Glauber dynamics of the Ising model with mixed couplings in a field on the checkerboard lattice

Every site of the checkerboard lattice (each site has 4 axial bonds and 2 diagonal bonds) has a spin + or −. A configuration's weight has a factor 5/4 per axial bond with equal spins, 3/5 per diagonal bond with equal spins and 5 per +. At rate 1 each site is redrawn given the rest. Bound the generator's least nonzero decay rate Δ, for all large periodic systems whose sides are multiples of 6 cells.

All bounds and ranges are rounded outwards (lower limits down, upper ones up). The percentage width comes from the printed bounds.

Dobrushin's bound. A one-site difference between two coupled copies heals at rate 1. It spreads to a neighbour no faster than its influence, the total variation by which it changes that neighbour's law. So Δ ≥ 1 − Σ influence. Throughout, outside neighbours are treated as independent, even if shared or adjacent, which only adds cases. A site's law, as one neighbour (the partner) changes, with one row for each value of its odds:
other neighbours | odds +:− without the partner | P(+) if the partner is +, − | influence (decimals rounded up)
axial bond (largest only):
axial +++, diagonal ++ | 225:64 | 1125/1381, 45/61 | 0.0770
axial ++−, diagonal ++ | 9:4 | 45/61, 9/14 | 81/854
axial ++−, diagonal +− | 25:4 | 125/141, 5/6 | 5/94
axial +−−, diagonal ++ | 36:25 | 9/14, 144/269 | 405/3766
axial +−−, diagonal +− | 4:1 | 5/6, 16/21 | 1/14
axial −−−, diagonal ++ | 576:625 | 144/269, 2304/5429 | 0.1110
axial −−−, diagonal +− | 64:25 | 16/21, 256/381 | 80/889
axial −−−, diagonal −− | 64:9 | 80/89, 256/301 | 0.0484
diagonal bond (largest only):
axial ++++, diagonal + | 1875:256 | 1125/1381, 3125/3381 | 0.1097
axial +++−, diagonal + | 75:16 | 45/61, 125/141 | 1280/8601
axial ++−−, diagonal + | 3:1 | 9/14, 5/6 | 4/21
axial ++−−, diagonal − | 25:3 | 5/6, 125/134 | 20/201
axial +−−−, diagonal + | 48:25 | 144/269, 16/21 | 1280/5649
axial +−−−, diagonal − | 16:3 | 16/21, 80/89 | 256/1869
axial −−−−, diagonal + | 768:625 | 2304/5429, 256/381 | 0.2476
axial −−−−, diagonal − | 256:75 | 256/381, 256/301 | 0.1786
With the largest influences rounded up, 1 − (4·0.111 + 2·0.2476) gives Δ ≥ 0.0608.

Pairs. Minus the generator is a sum H of projectors hₓ = 1 − (conditional average over site x), which commute unless adjacent, so H² ≥ H + Σ{h,h′} over bonds. Also {h,h′} ≥ −c(h + h′), with c the two sites' maximal correlation given the rest. The largest distinct values:
bond | their odds without each other | joint weights | c²
axial | 576:625, 576:625 | [[331776,288000], [288000,390625]] | 0.0123
diagonal | 768:625, 768:625 | [[589824,800000], [800000,390625]] | 0.0613
So the largest c on each bond equals the largest influence, and this gains nothing on Dobrushin.

The coefficient of h may depend on the other sites, which h leaves alone. An exact check shows {h,h′} + ah + a′h′ ≥ 0 with these a, listed by the site's odds without its partner, for partner +, −:
diagonal bond: 1875:256 → 0.1, 0.31; 15625:768 → 0.05, 0.16; 75:16 → 0.12, 0.38; 625:48 → 0.07, 0.22; 768:625 → 0.16, 0.37; 256:75 → 0.16, 0.32; 3:1 → 0.15, 0.39; 25:3 → 0.09, 0.29; 48:25 → 0.16, 0.39; 16:3 → 0.12, 0.33
axial bond: 225:64 → 0.12, 0; 625:64 → 0.08, −0.01; 15625:576 → 0.09, −0.04; 625:36 → 0.09, −0.03; 576:625 → 0.22, 0.09; 9:4 → 0.15, 0.02; 25:4 → 0.08, 0; 36:25 → 0.17, 0.05; 100:9 → 0.08, −0.02; 64:25 → 0.12, 0.04; 64:9 → 0.07, 0.01; 4:1 → 0.1, 0.01
Over its bonds, a site's a add up, for example, to 2·0.1 + 4·0.12 = 0.68 amid axial ++++, diagonal ++; 2·0.12 + 0 + 3·0.15 = 0.69 amid axial +++−, diagonal ++; 0.38 + 0.07 − 0.01 + 3·0.08 = 0.68 amid axial +++−, diagonal +−; 2·0.15 + 2·0.02 + 2·0.17 = 0.68 amid axial ++−−, diagonal ++; 0.39 + 0.09 + 2·0 + 2·0.1 = 0.68 amid axial ++−−, diagonal +−; 2·0.16 + 0.22 + 3·0.05 = 0.69 amid axial +−−−, diagonal ++; 0.39 + 0.12 + 0.12 + 3·0.01 = 0.66 amid axial +−−−, diagonal +−. The largest possible sum is 0.69, so Δ ≥ 0.31.

Clusters. A semidefinite program shares the products in H² among the bonds and the connected sets of k sites, so that each set's Σb{h,h′} + Σah is ≥ 0 for every boundary. Then Δ ≥ 1 − Σa, summed over the sets that contain a site.
k | shapes | boundary cases | Δ ≥ (each a constant) | Δ ≥ (each a depends on the neighbours) | unknowns in the latter | seconds
2 | 2 | 133 | 0.0612 | 0.354 | 44 | 0.06
3 | 4 | 2394 | 0.477 | 0.639 | 274 | 5
Without the positive products of non-neighbours, k = 3 gives 0.639.

Upper bound. Δ ≤ ⟨H²⟩/⟨H⟩ for any test function. Take Σεₓuₓ, with u = 1, −1 on +, − and ε having phases in multiples of π/3 whose differences have mean cosine 0 on axial bonds and −1 on diagonal bonds (averaging over the pattern's symmetric images gives every such bond that mean). With dₓ = hₓuₓ, the ratio is 1 + 2Σ_bonds Re(ε*ε′)⟨dd′⟩/Σ_sites |ε|²⟨d²⟩. Each average lies between its extremes over all boundary conditions of a surrounding patch:
patch | ⟨d²⟩ | ⟨dd′⟩ axial | ⟨dd′⟩ diagonal | Δ ≤
10 sites (0.04 s) | 0.452 to 0.724 | −0.0567 to −0.0268 | 0.049 to 0.11 | 0.865
14 sites (0.06 s) | 0.494 to 0.688 | −0.0533 to −0.0299 | 0.0503 to 0.0965 | 0.854
20 sites (0.8 s) | 0.541 to 0.645 | −0.0494 to −0.0327 | 0.0594 to 0.0897 | 0.816
Per cell, the last is 1 + (−4·0.0594)/(2·0.645). So 0.639 ≤ Δ ≤ 0.816, a width of 22% of the upper bound.